A two-dimensional acceptor with heavy–light hole mixing

In effective atomic units H = ½p² + 0.1[(p_x² − p_y²)σ_x + 2p_xp_yσ_y] − 2σ_z − 1/r, with Pauli matrices σ for the two hole subbands. Enclose E, the second level with F_z = L_z + σ_z = −1, in the 2D continuum.

Bounds are rounded outwards (lower ones down, upper ones up), and each ε up to which W ≥ 0 is proved is rounded down. Gaps and percentages come from the printed numbers.

The bands' inverse masses are 0.8 and 1.2. At p = 0 the states σ_z = 1, −1 have energies −2 and 2, so the lowest edge is E₀ = −2. The kinetic energy is ½p·Gp for a 4×4 matrix G, whose symmetric choice has eigenvalues 0.6, 1 (×2) and 1.4. The momenta commute, so 0.2iε_abσ_z can be added to G_ab for free, which makes them 0.8 (×3) and 1.6.

The kinetic energy is at least 0.4p², and the sector's second Coulomb level has n = 3/2, so E ≥ −1/(2·0.8·1.5²) − 2 ≥ −2.27778.

To prove E ≥ ε, show that H − ε has at most one negative eigenvalue. For a share t of the kinetic energy, write H − ε = [t(p² + λ²)/2 − 1/r] + W. The bracket is diagonal in the Sturmians, which are Coulomb functions with the common exponent λ and ⟨1/r⟩ = 1. Its entries are tλn − 1, with n = radial nodes + |m| + ½, so only the first few are negative. W is a sum of squares ‖Xψ‖². Projecting each Xψ on a few Sturmians can only lower it, and leaves a finite matrix (Bazley–Fox).

Take t = 0.79, λ = 0.79 and ε = −2.24652, so that W = ½p·(G − 0.79)p + diag(0.0000005, 4.0000005). Drop the last term, which is positive. Let c₁ to c₁₀ be ψ's coefficients on (n, m, spin) = (1/2, 0, ↓), (3/2, 0, ↓), (5/2, 0, ↓), (5/2, −2, ↑), (7/2, 0, ↓), (7/2, −2, ↑), (9/2, 0, ↓), (9/2, −2, ↑), (11/2, 0, ↓), (11/2, −2, ↑). The bracket is nonnegative on all others, and on these it gives
  −0.68795c₁² − 0.06385c₂² + 0.56025c₃² + 0.56025c₄² + 1.18435c₅² + 1.18435c₆² + 1.80845c₇² + 1.80845c₈² + 2.43255c₉² + 2.43255c₁₀².
Projected on n ≤ 9/2, the term in p·(G − t)p adds
  0.03871(c₁ + (6/7)c₂ − (5/14)c₃ − 2.083c₄ − (1/2)c₅ − (5√30/21)c₆ − (9/14)c₇ − (15√10/49)c₈ − (5/14)c₉ − 0.4929c₁₀)²
  + 0.07110(c₂ + (3/4)c₃ + (5√6/42)c₄ − (7/12)c₅ − (5√30/18)c₆ − (3/4)c₇ − (5√10/14)c₈ − (5/12)c₉ − 0.5751c₁₀)²
  + 0.09332(c₃ + (10√6/63)c₄ + (5/9)c₅ + 0.2898c₆ − c₇ − (10√10/21)c₈ − (5/9)c₉ − 0.7667c₁₀)²
  + 0.01910(c₄ + 0.4224c₆ − 0.06435c₈ − 0.03277c₁₀)²
  + 0.09217(c₅ + (2√30/21)c₆ − c₉ − (2√210/21)c₁₀)²
  + 0.02185(c₆ + 0.4589c₈ − 0.07756c₁₀)²
  + 0.02145(c₈ + (√21/7)c₁₀)²
  + 0.01147(c₁₀)².
The sum has the diagonal −0.649, 0.0357, 0.699, 0.767, 1.34, 1.47, 1.96, 2.17, 2.57, 2.72. Eliminating c₁₀ down to c₁ gives the pivots 2.72, 2.56, 2.16, 1.93, 1.46, 1.31, 0.760, 0.664, 0.0080, −0.719. With only one negative pivot, E ≥ −2.24652.

Now every square is projected on n ≤ N + 1. The upper bound is Rayleigh–Ritz's on n ≤ N, with its own λ, and both are checked in interval arithmetic.
N | functions | λ | t | lower | upper | gap/binding | seconds, given λ
3/2 | 2 | 0.4 | 0.79 | −2.09 | 1.8 | 95 | 0.03
5/2 | 4 | 0.4 | 0.79 | −2.09 | 0.1 | 54 | 0.03
9/2 | 8 | 0.4 | 0.79 | −2.080 | −2.0409 | 0.96 | 0.02
13/2 | 12 | 0.4 | 0.68 | −2.055 | −2.0409 | 0.34 | 0.02
19/2 | 18 | 0.3 | 0.798 | −2.040959 | −2.0409225 | 8.9e-4 | 0.02
27/2 | 26 | 0.3 | 0.79 | −2.0409340 | −2.04092412 | 2.4e-4 | 0.02
39/2 | 38 | 0.3 | 0.79 | −2.0409282 | −2.04092442 | 9.2e-5 | 0.03
55/2 | 54 | 0.3 | 0.79 | −2.0409264 | −2.04092454 | 4.5e-5 | 0.03
79/2 | 78 | 0.3 | 0.79 | −2.04092544 | −2.04092457 | 2.1e-5 | 0.04
111/2 | 110 | 0.3 | 0.79 | −2.04092502 | −2.04092458 | 1.1e-5 | 0.06
159/2 | 158 | 0.3 | 0.79 | −2.04092480 | −2.04092458 | 5.4e-6 | 0.1
The binding energy obeys 0.04092458 ≤ E₀ − E ≤ 0.04092480, and relative gaps use its lower end. The earlier lower bounds fall short of the best upper one by 579% (heaviest mass) and 502% (the worked projection).

At N = 111/2 and λ = 0.3, a small t leaves more Sturmians with tλn < 1, and a large t makes W ≥ 0 fail sooner:
t | 1/(tλ) | W ≥ 0 is proved up to ε = | lower
0.08 | 41.7 | −2.00360 | −2.081
0.2 | 16.7 | −2.00900 | −2.040951
0.4 | 8.33 | −2.01800 | −2.0409284
0.79 | 4.22 | −2.03555 | −2.04092502

The best Ritz function's moments (uncertified) are ⟨1/r⟩ ≈ 0.0822, ⟨r⟩ ≈ 16.4, ⟨p²⟩ ≈ 0.0827 and ⟨σ_z⟩ ≈ 1.00. The weights of abs(m) = 0 and 2 are 4.9e-5 and 0.999951.

Other levels, bounded the same way:
sector | level | lower | upper | level − E ≥ | ≤
F_z = 1 | 1 | −4.04422 | −4.04406 | −2.00330 | −2.00313
F_z = 0 | 1 | −2.223486 | −2.223479 | −0.182562 | −0.182554
F_z = 2 | 1 | −2.223333 | −2.223319 | −0.182409 | −0.182394
F_z = −1 | 1 | −2.080220 | −2.080215 | −0.039296 | −0.039290

Varying the coefficient of −σ_z:
coefficient of −σ_z | E₀ | binding at least | at most
0 | 0 | 0.233934 | 0.233985
1 | −1 | 0.07437 | 0.07469
2 | −2 | 0.040924 | 0.040925
4 | −4 | 0.040855 | 0.040860
8 | −8 | 0.040834 | 0.040835